The 3pπ level of FBe¹²⁺ at R = 0.5 bohr

An electron in ℝ³ has H = −½Δ − 9/r_A − 4/r_B in atomic units, with A and B fixed 0.5 apart. In ξ = (r_A+r_B)/0.5 and η = (r_B−r_A)/0.5, 3pπ has axial angular momentum m = 1, one node in ξ and no node in η. We enclose the 3pπ eigenvalue E.

Bounds are rounded outwards (lower ones down, upper ones up). Gaps and percentages come from the printed numbers, unless stated otherwise.

At R = 0 the level is the 3p state of charge 13, at −169/18. At large R, 3pπ becomes A's n = 3 parabolic state with n₁ = 1, n₂ = 0, at −9/2.

With E = −8p², 2r_Ar_B(H−E) splits into
X = −∂(ξ²−1)∂ + 1/(ξ²−1) + p²(ξ²−1) − 6.5ξ on ξ > 1 and Y = −∂(1−η²)∂ + 1/(1−η²) + p²(1−η²) − 2.5η on |η| < 1.
Let α be X's second eigenvalue, and β Y's lowest. Both grow with p, and they cancel at the p of 3pπ. So any p and λ with α ≥ λ ≥ −β prove E ≥ −8p², and the reverse inequalities prove the reverse.

For a lower bound take p = 1.005 and λ = −2.45, and put ν = 6.5/2p = 650/201 and x = 2.01(ξ−1). Expand in Laguerre functions, f = √x e^(−x/2) Σ cₖLₖ⁽¹⁾(x), whose squared norms go as the binomials C(k+1,1). X is the diagonal 4.02(k+1) − ν(ν−1) − 6.5, plus D†D with D = x d/dx + x/2 − 449/201, minus 1.005/(x+4.02). D†D is a sum of squares that link neighbouring k. The last term is −1/4 plus more squares, since f²x/(x+4.02) is the minimum of (f−d)² + xd²/4.02 over a second series d with coefficients dₖ. Dropping the squares that reach k ≥ 3 can only lower X + 2.45. It leaves a diagonal tail ≥ 4.55 and this form, exact in the proof and rounded here:
−7.504c₀² − 6.968c₁² + 1.609c₂² + (1.734c₀ + 2c₁)² + 2(0.7338c₁ + 3c₂)² + 0.25(c₀ − d₀)² + 0.5(c₁ − d₁)² + 0.75(c₂ − d₂)² + 0.1244(d₀ − d₁)² + 0.3731(d₁ − d₂)².
Gaussian elimination, here and below on the exact form, gives the pivots 0.374 (d₀), −4.41 (c₀), 0.958 (d₁), 1.00 (c₁), 0.929 (d₂), 0.912 (c₂). Each negative one counts an eigenvalue under λ, and with one negative pivot, α ≥ −2.45.

On series Σ (2l+1)uₗPₗ⁽¹⁾(η) of associated Legendre functions, Y − 2.45 has the form Σ C(l+1,2)[(2l+1)(l²+l−4.95)uₗ² + 2.5(l+2)(uₗ−uₗ₊₁)² + 1.010025(l+2)(l+3)(uₗ−uₗ₊₂)²/(2l+3)]. Dropping the squares that reach l ≥ 5 leaves a tail ≥ 25.05 and this symmetric 4×4 band matrix:
l | diagonal | to l+1 | to l+2 | pivot
1 | 1.074 | −7.5 | −2.424 | 1.07
2 | 61.91 | −30 | −8.657 | 9.54
3 | 403.5 | −75 | – | 167
4 | 1438 | – | – | 1348
With no negative pivot, β ≥ 2.45 and E ≥ −8(1.005)² ≥ −8.081.

For an upper bound keep every square, but set the coefficients with k ≥ 3 or l ≥ 5 to zero, which can only raise α and β. At p = 1, λ = −2.5 and ν = 13/4, X + 2.5 gives
−7.563c₀² − 7.125c₁² + 1.313c₂² + (1.75c₀ + 2c₁)² + 2(0.75c₁ + 3c₂)² + 3(−0.25c₂)² + 0.25(c₀ − d₀)² + 0.5(c₁ − d₁)² + 0.75(c₂ − d₂)² + 0.125(d₀ − d₁)² + 0.375(d₁ − d₂)² + 0.75d₂²,
with pivots 0.375 (d₀), −4.42 (c₀), 0.960 (d₁), 0.940 (c₁), 1.68 (d₂), −1.35 (c₂), so α < −2.5. Y − 2.5 gives Σ C(l+1,2)[(2l+1)(l²+l−5)uₗ² + 2.5(l+2)(uₗ−uₗ₊₁)² + (l+2)(l+3)(uₗ−uₗ₊₂)²/(2l+3)], which is about −1.3 at (u₁, u₂, u₃, u₄) = (8, 1, 0, 0). So β < 2.5 and E < −8.000.

Keeping N Laguerre and L Legendre terms, and tuning p, gives these bounds on E. The spreads are the distances between the two bounds on α, and on β, at the true p.
N | L | α spread | β spread | lower | upper | gap/(−E) | time
0 | 0 | – | – | −14.4 | none | – | 6 ms
3 | 2 | 0.004 | 1 | −8.95 | −8.02 | 12% | 8 ms
3 | 4 | 0.004 | 0.002 | −8.0507 | −8.0461 | 0.057% | 10 ms
4 | 6 | 0.0002 | 3×10⁻⁷ | −8.04817 | −8.04797 | 0.0025% | 10 ms
5 | 6 | 2×10⁻⁵ | 3×10⁻⁷ | −8.048095 | −8.048074 | 0.00026% | 9 ms
6 | 6 | 3×10⁻⁶ | 3×10⁻⁷ | −8.0480870 | −8.0480839 | 3.9×10⁻⁵% | 8 ms
8 | 6 | 1×10⁻⁷ | 3×10⁻⁷ | −8.04808579 | −8.04808548 | 3.9×10⁻⁶% | 9 ms
The first row, with no squares, solves 8p + 3.25/p − 10.5625/p² = 7.25. With long cuts but one whole group of squares omitted, the bound is −10.5 without D†D (30% too low), −9.99 without 2.5(1−η) (24% too low), −8.75 without p²(1−η²) (8.7% too low) and −8.122 without the differences of the dₖ (0.92% too low).

Uncertified, the eigenfunctions of X and Y for 3pπ have ⟨ξ⟩ = 2.727, ⟨ξ²⟩ = 10.21, ⟨η⟩ = 0.253 and ⟨η²⟩ = 0.242. So ⟨1/r_A⟩ = 4(2.727 + 0.253)/(10.21 − 0.242) = 1.20, ⟨1/r_B⟩ = 4(2.727 − 0.253)/(10.21 − 0.242) = 0.993. Their unrounded values give ⟨−½Δ⟩ = 6.68 and, by the virial theorem, dE/dR = 2.7.

Changing B's charge at R = 0.5, cuts that reach a gap of 0.01% before rounding give:
Z_B | p | N | L | E
0 | 0.75 | 5 | 5 | [−4.5001, −4.4999]
1 | 0.81 | 5 | 5 | [−5.3097, −5.3095]
2 | 0.88 | 4 | 5 | [−6.1705, −6.1700]
3 | 0.94 | 4 | 5 | [−7.0828, −7.0824]
4 | 1.0 | 4 | 5 | [−8.0482, −8.0479]
5 | 1.1 | 4 | 5 | [−9.0692, −9.0690]
6 | 1.1 | 4 | 5 | [−10.149, −10.148]